Bottom of the lowest band, from local energies, in a hexagonal lattice with space group P31c

A particle in the infinite continuum has H = −∇² + V, where

V = 1.5 C₁ + 0.8 C₂
C₁ = [sin x − sin y − sin(x − y)] cos z
C₂ = sin(2x − y + 2z) − sin(x − 2y − 2z) − sin(x + y − 2z)

The coordinates are the phases bᵢ·r of the cell's reciprocal basis, so ∇² = ∂x² + ∂x∂y + ∂y² + 0.5∂z², with energies in units of ħ²b₁²/2m. Reciprocal vectors G = (h, j, l) have integer entries, and |G|² = h² + hj + j² + 0.5l². Bound the least energy E₀, which is measured from V's mean.

Bounds are rounded outwards (lower ones down, upper ones up). Percentages come from the printed numbers.

Term by term V ≥ −(1.5×3 + 0.8×3) = −6.9, and subdividing the cell proves V ≥ v = −5.47. To improve on E₀ ≥ −5.47, write H = (∇ + ∇S)†·(∇ + ∇S) + ε, with S real and periodic. Here ε = V + ∇²S − |∇S|² is the local energy of exp(−S). The first term is nonnegative and annihilates exp(−S), so min ε ≤ E₀ ≤ max ε (Barta).

Build S from C₁ and C₂. Each symmetrized wave C below has −∇²C = tC, so its coefficient in ∇Cᵢ·∇Cⱼ is that in CᵢCⱼ times (tᵢ + tⱼ − t)/2.

wave | t | size at most
C₁ | 1.5 | 3
C₂ | 5 | 3
C₃ = cos x + cos y + cos(x − y) | 1 | 3
C₄ = [sin x − sin y − sin(x − y)] sin z | 1.5 | 3
C₅ = cos 2z | 2 | 1
C₆ = cos(2x − y) + cos(x − 2y) + cos(x + y) | 3 | 3
C₇ = [cos x + cos y + cos(x − y)] cos 2z | 3 | 3
C₈ = cos 2x + cos 2y + cos(2x − 2y) | 4 | 3
C₉ = [sin 2x − sin 2y − sin(2x − 2y)] sin z | 4.5 | 3
C₁₀ = cos(2x − y + 2z) + cos(x − 2y − 2z) + cos(x + y − 2z) | 5 | 3
C₁₁ = cos(2x − y − 2z) + cos(x − 2y + 2z) + cos(x + y + 2z) | 5 | 3
C₁₂ = [sin x − sin y − sin(x − y)] sin 3z | 5.5 | 3
C₁₃ = [cos 2x + cos 2y + cos(2x − 2y)] cos 2z | 6 | 3
C₁₄ = cos(3x − 2y + z) − cos(3x − y + z) − cos(2x − 3y − z) + cos(2x + y − z) + cos(x − 3y − z) − cos(x + 2y − z) | 7.5 | 6
C₁₅ = [sin 2x − sin 2y − sin(2x − 2y)] sin 3z | 8.5 | 3
C₁₆ = cos 3x + cos 3y + cos(3x − 3y) | 9 | 3
C₁₇ = cos(2x − y − 4z) + cos(x − 2y + 4z) + cos(x + y + 4z) | 11 | 3
C₁₈ = cos(3x − 2y + 3z) − cos(3x − y + 3z) − cos(2x − 3y − 3z) + cos(2x + y − 3z) + cos(x − 3y − 3z) − cos(x + 2y − 3z) | 11.5 | 6
C₁₉ = cos(4x − 2y + 4z) + cos(2x − 4y − 4z) + cos(2x + 2y − 4z) | 20 | 3

C₁² = 3/4 − (1/2) C₃ + (3/4) C₅ + (1/2) C₆ − (1/2) C₇ − (1/4) C₈ + (1/4) C₁₀ + (1/4) C₁₁ − (1/4) C₁₃, so |∇C₁|² = 9/8 − (1/2) C₃ + (3/8) C₅ + (1/8) C₈ − (1/4) C₁₀ − (1/4) C₁₁ + (3/8) C₁₃
C₁C₂ = (1/2) C₄ − (1/2) C₉ + (1/2) C₁₂ + (1/4) C₁₄ − (1/2) C₁₅ + (1/4) C₁₈, so ∇C₁·∇C₂ = (5/4) C₄ − (1/2) C₉ + (1/4) C₁₂ − (1/8) C₁₄ + (1/2) C₁₅ − (5/8) C₁₈
C₂² = 3/2 + C₁₆ − C₁₇ − (1/2) C₁₉, so |∇C₂|² = 15/2 + (1/2) C₁₆ + (1/2) C₁₇ + (5/2) C₁₉

For S = s₁C₁ + s₂C₂, ε has mean −1.125 s₁² − 7.5 s₂², and its terms include C₁ times 1.5 − 1.5 s₁ and C₂ times 0.8 − 5 s₂.

The coefficients 1 and 0.16 would make ∇²S cancel V. Tuned for a term-by-term estimate, S = 0.055 C₁ + 0.16 C₂ gives
ε = −0.195403125 + 1.4175 C₁ + 0.0015125 C₃ − 0.022 C₄ − 0.001134375 C₅ − 0.000378125 C₈ + 0.0088 C₉ + 0.00075625 C₁₀ + 0.00075625 C₁₁ − 0.0044 C₁₂ − 0.001134375 C₁₃ + 0.0022 C₁₄ − 0.0088 C₁₅ − 0.0128 C₁₆ − 0.0128 C₁₇ + 0.011 C₁₈ − 0.064 C₁₉.
The waves add up to at most 4.748 in size, so E₀ ≥ −4.95.

Tuned for the true minimum, S = 0.45 C₁ + 0.13 C₂ gives
ε = −0.3545625 + 0.825 C₁ + 0.15 C₂ + 0.10125 C₃ − 0.14625 C₄ − 0.0759375 C₅ − 0.0253125 C₈ + 0.0585 C₉ + 0.050625 C₁₀ + 0.050625 C₁₁ − 0.02925 C₁₂ − 0.0759375 C₁₃ + 0.014625 C₁₄ − 0.0585 C₁₅ − 0.00845 C₁₆ − 0.00845 C₁₇ + 0.073125 C₁₈ − 0.04225 C₁₉.
Subdivision proves −2.48 ≤ ε ≤ 2.3 everywhere.

Since min ε is concave in S, it can be maximized numerically, and then proved by subdivision. The listed waves join S in order of their terms' sizes in the last ε above. The shortfall is measured from the upper end of −1.563 ≤ E₀ ≤ −1.562, which Ritz's method and a Schur complement give in 408 fully symmetric functions (the ground state is positive, so it has that symmetry).

waves in S | rounded coefficients of C₁, C₂ | E₀ ≥ | relative shortfall | time
C₁ and C₂ | 0.45, 0.13 | −2.464 | 58% | 81 ms
+ C₄, C₁₈ | 0.61, 0.13 | −2.031 | 30% | 0.5 s
+ C₃, C₉, C₁₃ | 0.66, 0.11 | −1.925 | 23% | 1.0 s
+ C₁₀, C₁₁, C₁₂, C₁₅, C₁₉ | 0.64, 0.13 | −1.822 | 17% | 0.7 s
+ C₅, C₆, C₇, C₈, C₁₄, C₁₆, C₁₇ | 0.70, 0.11 | −1.763 | 13% | 0.8 s
+ 19 more from the previous row's ε | 0.68, 0.13 | −1.703 | 9.0% | 1.5 s

Add one wave to C₁ and C₂ and optimize again, for six of the 17 others. C₃ with a rounded coefficient of 0.23 gives E₀ ≥ −2.312 (removing 17% of the shortfall), C₄ with −0.21 gives −2.181 (31%), C₉ with 0.037 gives −2.307 (17%), C₁₃ with −0.061 gives −2.343 (13%), C₁₅ with −0.013 gives −2.387 (8.5%) and C₁₈ with 0.011 gives −2.226 (26%).

Second-order perturbation theory gives −1.5²×(3/4)/1.5 − 0.8²×(3/2)/5 ≈ −1.317, which is provably too high, by about 16% of |E₀|.